Zero-point energy of ⁶⁹Ga⁸⁰Se from local energies

The ²Σ⁺ state of ⁶⁹Ga⁸⁰Se, not rotating and with electron spin ignored, is modelled in cm⁻¹ on the whole line by

H = −1.166 d²/dx² + V, V = 23820y² − 400y³ + 500y⁴, y = 1 − e⁻ˣ < 1.

Here x = 1.6(r − 2.208) for a bond length r in Å, and the reduced mass 37.008 u gives the kinetic coefficient K = 1.166. V was fitted to CCSD(T)/def2-TZVPP energies from 2.03 to 2.52 Å (rms error 6 cm⁻¹ about its unrounded minimum) and made to keep a single well outside that range; the rounded numbers define H.

Enclose the lowest eigenvalue E₀, and test the spectroscopic formulas for ⁶⁹Ga⁸⁰Se against it. All claims are about this model, not about experiment.

Bounds, including any figure marked "at least", are rounded outwards (lower ones down, upper ones up). Slacks and percentages come from the printed numbers.

Expanding, V = 23820(x² − 1.017x³ + 0.6295x⁴ + …). Perturbation theory then gives levels Y₀₀ + ωₑ(v + ½) − ωₑxₑ(v + ½)², with ωₑ = 2√(1.166·23820) = 333.3113859, ωₑxₑ = 1.1592739 and Dunham's constant Y₀₀ = 0.0115538.

A Morse curve D(y − η)² has levels (2v + 1)√(KD)(1 − η) − K(v + ½)². With D = 23742 and η = 2×10⁻⁵, V minus that curve is about −9.497×10⁻⁶ + 0.9497y + 78y² − 400y³ + 500y⁴, which is at least −0.003 (lowest at y = −0.006). So

E₀ ≥ √(1.166·23742)·0.99998 − 1.166/4 − 0.003 ≥ 166.08.

For A = d/dx + W(y), H = K A†A + U with U = V − KW² + K(1 − y)dW/dy, so E₀ ≥ min U. A linear W repeats the Morse comparison. A term wy² in W would cancel the −400y³ at w ≈ −1.20, and keeps U bounded below for |w| < √(500/1.166) = 20.7. Take

W = −0.50839 + 142.944y − 1.2y²,
U ≈ 166.3713 − 0.001632y − 3.487y² + 0.01449y³ + 498.3y⁴.

U has minima 166.3653 at y = −0.059 and 166.3651 at y = 0.059, so E₀ ≥ 166.365. That removes 96% of the Morse bound's slack. It is still 0.012 under the best upper bound below, 166.3773777. In an uncertified grid solution the discarded K⟨A†A⟩ accounts for under 10⁻⁵ cm⁻¹, and the rest is the mean of U above the bound.

From above, take φ = exp(−142.49x − 143e⁻ˣ). Integrating by parts, 286⟨yⁿ⁺¹⟩ = (1.02 − n)⟨yⁿ⟩ + n⟨yⁿ⁻¹⟩, so ⟨y⟩ = 0.003566, ⟨y²⟩ = 0.00349675290, ⟨y³⟩ = 1.2958×10⁻⁵ and ⟨y⁴⟩ = 3.65895×10⁻⁵. The kinetic energy is 1.166·142.49/2, and

E₀ ≤ ⟨H⟩ ≈ 83.0716700 + 83.2926540 − 0.0051833 + 0.0182948, at most 166.377436.

The local energy Hφ/φ ≈ 166.435 + 3.335y − 23.53y² − 400y³ + 500y⁴ has variance σ² = 0.049628. Also V ≥ 23700y², which puts E₁ above 496. Temple's inequality, E₀ ≥ ⟨H⟩ − σ²/(E₁ − ⟨H⟩), then lowers ⟨H⟩ by 0.049628/(496 − 166.377436) ≈ 0.0001506, to E₀ ≥ 166.377284.

Now multiply φ by a polynomial F(y). Any positive ψ gives Barta's bound E₀ ≥ min Hψ/ψ, which is the factorization with W = −ψ′/ψ; a linear program chooses F for it. Temple's bound uses the F of lowest energy (Ritz's). Each slack is the distance below 166.3773777, relative to the anharmonic shift |E₀ − ωₑ/2| = 0.278.

degree ≤ | Barta | slack | Temple | slack | Ritz (upper) | time
0 | 137.93 | 10200% | 166.377284 | 0.034% | 166.377436 | 300 ms
2 | 165.65 | 262% | 166.377280 | 0.035% | 166.377424 | 400 ms
4 | 166.3706 | 2.4% | 166.3773776 | 3.6×10⁻⁵% | 166.3773777 | 600 ms
6 | 166.377365 | 0.0046% | 166.3773776 | 3.6×10⁻⁵% | 166.3773777 | 900 ms
8 | 166.3773770 | 0.00025% | 166.3773776 | 3.6×10⁻⁵% | 166.3773777 | 1.4 s

Barta's certificate for degree ≤ 4 is F = 1 − 0.0016y + 0.0261y² + 0.418y³ + 0.144y⁴. Its local energy dips to 1017 at y = −1.904, 166.37065 at y = −0.059 and 166.37085 at y = 0.057, while φ has an rms width of 0.059 in y. Sturm's theorem shows that neither F nor (H − 166.3706)(Fφ)/φ has a root with y ≤ 1.

Barta's bound passes Temple's for φ alone at degree 6. For ⁶⁹Ga⁸⁰Se the best enclosure is 166.3773776 ≤ E₀ ≤ 166.3773777 cm⁻¹. Hence ωₑ/2 = 166.656 is too high by at least 0.27, ωₑ/2 − ωₑxₑ/4 = 166.3659 is too low by at least 0.011 and ωₑ/2 − ωₑxₑ/4 + Y₀₀ = 166.3774283 is too high by at least 5.0×10⁻⁵.

Gaps and ratios use the printed bounds unless stated. Intermediate decimals and uncertified values are each rounded from full precision. The final lower bound is the table's at degree 4, and the worked certificates are lower rungs.